A band-filling lower bound for the Hubbard model on the triangular tube at n = 2/3

Spin-½ electrons move on an infinite one-dimensional lattice with sites A, B and C in each cell. Each cell's bonds, with the far end's cell offset in brackets, are of two types:
  α (legs): A–A(1), B–B(1), C–C(1), with t = 1
  β (rungs): A–B, A–C, B–C, with t = 2
Each site has four bonds.

  H = −Σ_bonds t T_ij + Σ_sites U d_i,

with T_ij = Σ_σ (c†_iσ c_jσ + h.c.), n_i = n_i↑ + n_i↓ and d_i = n_i↑ n_i↓. Here U = 5. There are n = 2/3 electrons per site, or 2 per cell, and e is the ground-state energy per site. How well does Pauli's principle for the Hubbard operators bound e?

Bounds are rounded outwards (lower ones down, upper ones up). Gaps and percentages come from the printed numbers.

All sites are equivalent, so a ground state averaged over lattice symmetries and spin rotations has ⟨n_iσ⟩ = 1/3. Split c_σ into ξ_σ = c_σ(1 − n_−σ) and η_σ = c_σ n_−σ. Their mean anticommutators are 2/3 and 1/3, with no cross term. On a site Σ_σ η†η = 2d and ξ†η = 0, so for any μ and λ, H − μN is a quadratic form in (ξ, η). Each level ε of the hopping matrix gives it the block [[ε − μ, ε − λ], [ε − λ, ε − μ + 2.5]]. Since 0 ≤ A†A ≤ {A, A†} for any sum A of these operators, the matching block of occupations lies between 0 and diag(2/3, 1/3). Its least energy f is the sum of the negative eigenvalues of that diagonal matrix times the form's block. They solve E² − τE + D = 0, with τ the product's trace and D its determinant. With both spins,
  e ≥ (2/3)μ + 2 avg f(ε),
where avg is the mean over the levels.

At wave number k the levels solve ε³ + (6 cos k)ε² − (6 − 6 cos 2k)ε + 16 − 18 cos k + 2 cos 3k = 0. Let w sum the products of t over the walks of j steps from A to each site. By j:
    1: 2 on B, C; 1 on A(−1), A(1). Σw² = 10.
    2: 10 on A; 4 on B(−1), C(−1), B, C, B(1), C(1); 1 on A(−2), A(2). Σw² = 198.
    3: 36 on B, C; 27 on A(−1), A(1); 16 on A; 12 on B(−1), C(−1), B(1), C(1); 6 on B(−2), C(−2), B(2), C(2); 1 on A(−3), A(3). Σw² = 5028.
    4: 198 on A; 128 on B, C; 120 on B(−1), C(−1), B(1), C(1); 64 on A(−1), A(1); 52 on A(−2), A(2); 24 on B(−2), C(−2), B(2), C(2); 8 on B(−3), C(−3), B(3), C(3); 1 on A(−4), A(4). Σw² = 145734.
    5: 892 on B, C; 730 on A(−1), A(1); 640 on A; 520 on 4 sites; 280 on 4 sites; 160 on A(−2), A(2); 85 on A(−3), A(3); 40 on 4 sites; 10 on 4 sites; 1 on A(−5), A(5). Σw² = 4534380.
    6: 5028 on A; 4104 on B, C; 3672 on 4 sites; 2880 on A(−1), A(1); 1935 on A(−2), A(2); 1440 on 4 sites; 540 on 4 sites; 320 on A(−3), A(3); 126 on A(−4), A(4); 60 on 4 sites; 12 on 4 sites; 1 on A(−6), A(6). Σw² = 146690332.
The moment M_j = avg ε^j is (−1)^j w at the start, and M_2j = Σw². These and longer walks give M_1 = 0, M_2 = 10, M_3 = −16, M_4 = 198, M_5 = −640, M_6 = 5028, M_7 = −22176 and M_8 = 145734.

A site's |t| add up to 6, so x = ε/6 lies in [−1, 1], and any polynomial p(x) ≤ f there gives a bound. It suffices that p ≤ 0, p ≤ τ and p² − τp + D ≥ 0, which exact root isolation confirms. The mean of x^j is M_j/6^j, shown rounded where it is long.
  μ = −0.5, λ = −1.6: τ = ε + 4/3, D = (1/15)ε − 53/225, p = −2.523x² + 1.991x − 0.416, and −1/3 + 2(−0.416 − 2.523 × 5/18) gives e ≥ −2.5670.
  μ = −0.3, λ = −1.3: τ = ε + 17/15, D = (1/9)ε − 17/90, p = 1.336x⁴ + 0.579x³ − 3.566x² + 1.939x − 0.289, and −0.2 + 2(−0.289 − 3.566 × 5/18 + 0.579 × (−2/27) + 1.336 × 11/72) gives e ≥ −2.4367.
  μ = −0.6, λ = −1.5: τ = ε + 43/30, D = (7/45)ε − 13/150, p = −3.967x⁶ − 4.053x⁵ + 4.879x⁴ + 4.204x³ − 4.434x² + 1.051x − 0.075, and −0.4 + 2(−0.075 − 4.434 × 5/18 + 4.204 × (−2/27) + 4.879 × 11/72 − 4.053 × (−20/243) − 3.967 × 0.10777) gives e ≥ −2.3333.
For the last, with each entry rounded from its exact value:
ε | τ | D | roots | f | p
−6 | −4.567 | −1.020 | −4.780, 0.213 | −4.780 | −4.799
−4.5 | −3.067 | −0.787 | −3.305, 0.238 | −3.305 | −3.331
−3 | −1.567 | −0.553 | −1.864, 0.297 | −1.864 | −1.865
−1.5 | −0.067 | −0.320 | −0.600, 0.533 | −0.600 | −0.659
0 | 1.433 | −0.087 | −0.058, 1.491 | −0.058 | −0.075
1.5 | 2.933 | 0.147 | 0.051, 2.882 | 0 | −0.010
3 | 4.433 | 0.380 | 0.087, 4.346 | 0 | −0.016
4.5 | 5.933 | 0.613 | 0.105, 5.828 | 0 | −0.131
6 | 7.433 | 0.847 | 0.116, 7.318 | 0 | −2.395

Upper bounds come from trial states. Uncorrelated sites, filled at random so as to minimize just the on-site terms, have energy 0. A Hartree–Fock state with no appreciable local spins and about equal densities on all sites gives e ≤ −2.1111. Matrix-product states of bond dimension 16, 40 and 100 give e ≤ −2.2482, −2.2491 and −2.2492. A gap is the distance from a lower bound to −2.2492, relative to the energy 2.2492 gained over the uncorrelated sites.

Higher degrees use longer walks:
highest degree allowed | μ | λ | lower bound | gap | seconds
2 | −0.5 | −1.6 | −2.5670 | 14% | 0.3
4 | −0.3 | −1.3 | −2.4367 | 8.3% | 0.3
6 | −0.6 | −1.5 | −2.3333 | 3.7% | 0.3
8 | −0.52 | −1.45 | −2.3181 | 3.1% | 0.3
12 | −0.6 | −1.54 | −2.3095 | 2.7% | 0.5
16 | −0.6 | −1.59 | −2.3070 | 2.6% | 0.7
24 | −0.61 | −1.58 | −2.3062 | 2.5% | 2

Bounding the two parts of H separately gives −2.6670 for the free band (at degree 24) and 0 for the on-site term, a gap of 19%. The table's last row closes 86% of that. With λ = μ, so that no multiple of ξ†η = 0 is added to H − μ Σ c†c, degree 24 gives −2.5144 in place of −2.3062.

Anderson's bound instead spreads one cell of H − μN over equivalent terms of an operator h on the sites A0 B0 C0 A1 B1 C1, numbered from 1, and takes its lowest level over all particle numbers. Sites are named by position, so B1 is site B of cell 1. The best weights, at μ = 0, round to
  h = −3(T_14 + T_25 + T_36)/3 − 6(T_12 + T_13 + T_23 + T_45 + T_46 + T_56)/6 + 15(d_1 + d_2 + d_3 + d_4 + d_5 + d_6)/6.
With 0, 1, 2, … electrons the lowest levels are about 0.00, −3.00, −5.69, −6.35, −6.779, −6.07, −5.08, −3.47, −1.73, 2.10, 6.00, 10.50, 15.00. The proved minimum gives e ≥ −6.7789/3 ≥ −2.2597.
Below, U varies, and new upper bounds are from mean-field states.
U | separate parts | degree 24 | cluster | upper bound
1.25 | −2.6670 | −2.5432 | −2.5388 | −2.5277
2.5 | −2.6670 | −2.4456 | −2.4306 | −2.3888
5 | −2.6670 | −2.3062 | −2.2597 | −2.2492
10 | −2.6670 | −2.1459 | −2.0352 | −1.6247
20 | −2.6670 | −1.9986 | −1.8054 | −1.2088
The cluster beats the degree-24 bound in every row.

Result: −2.2597 ≤ e ≤ −2.2492, a gap of 0.47%. The lower bound comes from the cluster, as worked above. The best mean-field energy found, −2.1111, is too high by 0.1381 to 0.1486.